The dipole moment μ_z of the methaniminium ion from energy bounds alone

The methaniminium ion, H₂CNH₂⁺, has the twofold axis z pointing from C to N, and its two ends twisted by τ from the planar (yz) form. It has C–H = 1.10 Å, C–N = 1.28 Å, N–H′ = 1.03 Å, ∠HCN = 120°, ∠H′NC = 122° and τ = 0°. Ĥ is the Coulomb Hamiltonian of 8 electrons (8 more are frozen) in 9 orbitals: 1b₂² 5a₁² 2b₂² 1b₁² of Hartree–Fock (RHF) in cc-pVDZ, and the lowest 5 of the 6 virtual combinations closest to the STO-3G space. Its rounded integrals define a finite-basis problem, not the continuum one. Energies are in mEh, with totals counted from E(RHF) = −94.394 Eh. The Fock levels are 1b₂ −1022 (48% on N), 5a₁ −963 (41% on C), 2b₂ −832, 1b₁ −777 (72% on N), 2b₁ −57 (72% on C), 3b₂ 239 (40% on H′), 6a₁ 246 (61% on H′), 7a₁ 310 (57% on H) and 4b₂ 506. Percentages are uncertified weights of orbitals on sets of like atoms and, below, of vectors in excitations i → a of the RHF determinant (only the largest are listed).

ψ is the lowest of 1408 ¹A₁ states (in C₂v), and A is the dipole moment μ_z, Σqz over all charges q, about the centre of nuclear charge (in D). Operators are projected on these states. Enclose ⟨A⟩ in ψ from the concavity of the lowest energy of Ĥ + λA, using a sharp floor under the second level and these trial states, found anew at each λ in fixed orbitals: configuration interaction truncated by excitation rank. Bounds are rounded outwards. Widths are taken from the printed bounds; other table entries, intermediate steps and diagnostics use unrounded values.

As exceptions, the worked example's bounds on ⟨A⟩, its δ, each λ* and ratios quoted in the text come from the printed numbers. The Ritz bound U is rounded up, and Temple's L down.

Shell by shell, RHF gives −1.890 (frozen electrons) − 2×1.676 (1b₂) + 2×1.667 (5a₁) + 2×2.276 (2b₂) − 2×1.281 (1b₁) ≈ 0.08. A's spectrum lies between A₋ = −35.2 and A₊ = 34.6. With ψ as a trial state, the lowest ¹A₁ level of Ĥ + λ(A − 0.1) obeys E₀(λ) ≤ E₀(0) + λ(⟨A⟩ − 0.1). So ⟨A⟩ is enclosed by a Ritz bound U ≥ E₀(0) and Temple's L = E − σ²/(β − E) ≤ E₀(±λ), where E and σ are a trial state's mean energy and spread. β is the second level (at λ = 0, 85% 1b₁ → 2b₁) rounded down, and is proved by an untimed Cholesky factorization after lifting the lowest state. λ is in mEh per D.

CISDT (289 functions) has U = −61.9. At λ = 20, L = −71.59 − 60.293²/(379 + 71.59) ≈ −79.7, so ⟨A⟩ ≥ 0.1 + (−79.7 + 61.9)/20 ≈ −0.8. At λ = −20, L = −90.27 − 78.108²/(375 + 90.27) ≈ −103.4, so ⟨A⟩ ≤ 0.1 + (−61.9 + 103.4)/20 ≈ 2.2.
λ | E | σ | β | L | ⟨A⟩
−100 | −549.4 | 108 | −155 | −579.1 | ≤ 5.3
−50 | −199.6 | 74.1 | 288 | −210.9 | ≤ 3.1
−20 | −90.3 | 78.1 | 375 | −103.4 | ≤ 2.2
−10 | −71.4 | 76.1 | 379 | −84.3 | ≤ 2.4
−5 | −65.5 | 74.3 | 379 | −77.9 | ≤ 3.3
0 | −61.9 | 72.1 | 380 | −73.7 | –
5 | −60.8 | 69.4 | 380 | −71.7 | ≥ −1.9
10 | −62.0 | 66.5 | 380 | −72.0 | ≥ −1.0
20 | −71.6 | 60.3 | 379 | −79.7 | ≥ −0.8
50 | −153.0 | 50.9 | 348 | −158.2 | ≥ −1.9
100 | −453.8 | 88.9 | −116 | −477.2 | ≥ −4.1

Summed over excited states, the uncertified curvature −E₀″(0) is χ = 2×3.69²/444 (85% 1b₁ → 2b₁) + 2×2.45²/734 (81% 2b₂ → 3b₂) + 2×1.62²/828 (60% 5a₁ → 6a₁) + 2×1.39²/906 (43% 5a₁ → 7a₁) + … ≈ 0.0955. If the uncertainty δ = U − L(0) = 11.8 and χ stayed constant, ±λ would give a width of 2δ/λ + χλ, which is least, 3.0, at λ* = √(23.6/0.0955) ≈ 16. Of the actual 3.0, rounding aside, about 64% comes from curvature, 30% from the errors of L and the rest from the error of U. Upper bounds E cannot replace L: doing so at λ = ±0.2 would claim [0.560, 0.579], and miss the true 0.599.

For each trial space, trying round λ in a range set by λ*, the excitation gap and A's spread, and with the width in units of 0.517, the distance from RHF's 0.082 to the uncertified true 0.599:
trial | dimension | ms each | δ | λ* | best λ tried | lower | upper | width
RHF | 1 | <0.1 | 260 | 74 | ±50 | −10 | 13 | 44
CISD | 73 | 0.7 | 14 | 17 | ±20 | −1.2 | 2.6 | 7.4
CISDT | 289 | 6 | 12 | 16 | ±20 | −0.8 | 2.2 | 5.8
CISDTQ | 737 | 72 | 0.26 | 2.3 | ±2 | 0.37 | 0.83 | 0.89
CISDTQ5 | 1144 | 200 | 0.15 | 1.8 | ±2 | 0.43 | 0.78 | 0.68
CISDTQ56 | 1357 | 370 | 0.0010 | 0.14 | ±0.2 | 0.584 | 0.614 | 0.058

From CISDT to CISDTQ56, δ shrinks 12000-fold and the width 100-fold. The RHF value, 0.0816, is first excluded by CISDTQ, and CISDTQ56 proves that correlation in this space raises ⟨A⟩ by 0.502 to 0.533 D. ⟨A⟩ is positive, as CISDTQ is the first to prove. Of the uncertified shift, 0.517, changes of occupation (chiefly 1b₂ −0.016, 2b₂ −0.019, 1b₁ −0.053, 2b₁ +0.053 and 3b₂ +0.015) supply 0.153. The other 0.364 is off-diagonal, A_pq times the density matrix, with its largest term from 1b₁–2b₁ (2×2.68×0.0642 ≈ 0.34).

Varying C–H, with new orbitals but λ kept near its best value above, CISDTQ56 gives:
C–H | RHF value | β − U | δ | λ | lower | upper
1.10 Å | 0.08 | 444 | 0.0010 | ±0.2 | 0.584 | 0.614
1.30 Å | −0.09 | 439 | 0.0034 | ±0.2 | 0.497 | 0.553
1.50 Å | −0.29 | 432 | 0.0091 | ±0.5 | 0.436 | 0.532
1.80 Å | −0.6 | 268 | 0.045 | ±1 | 0.45 | 0.69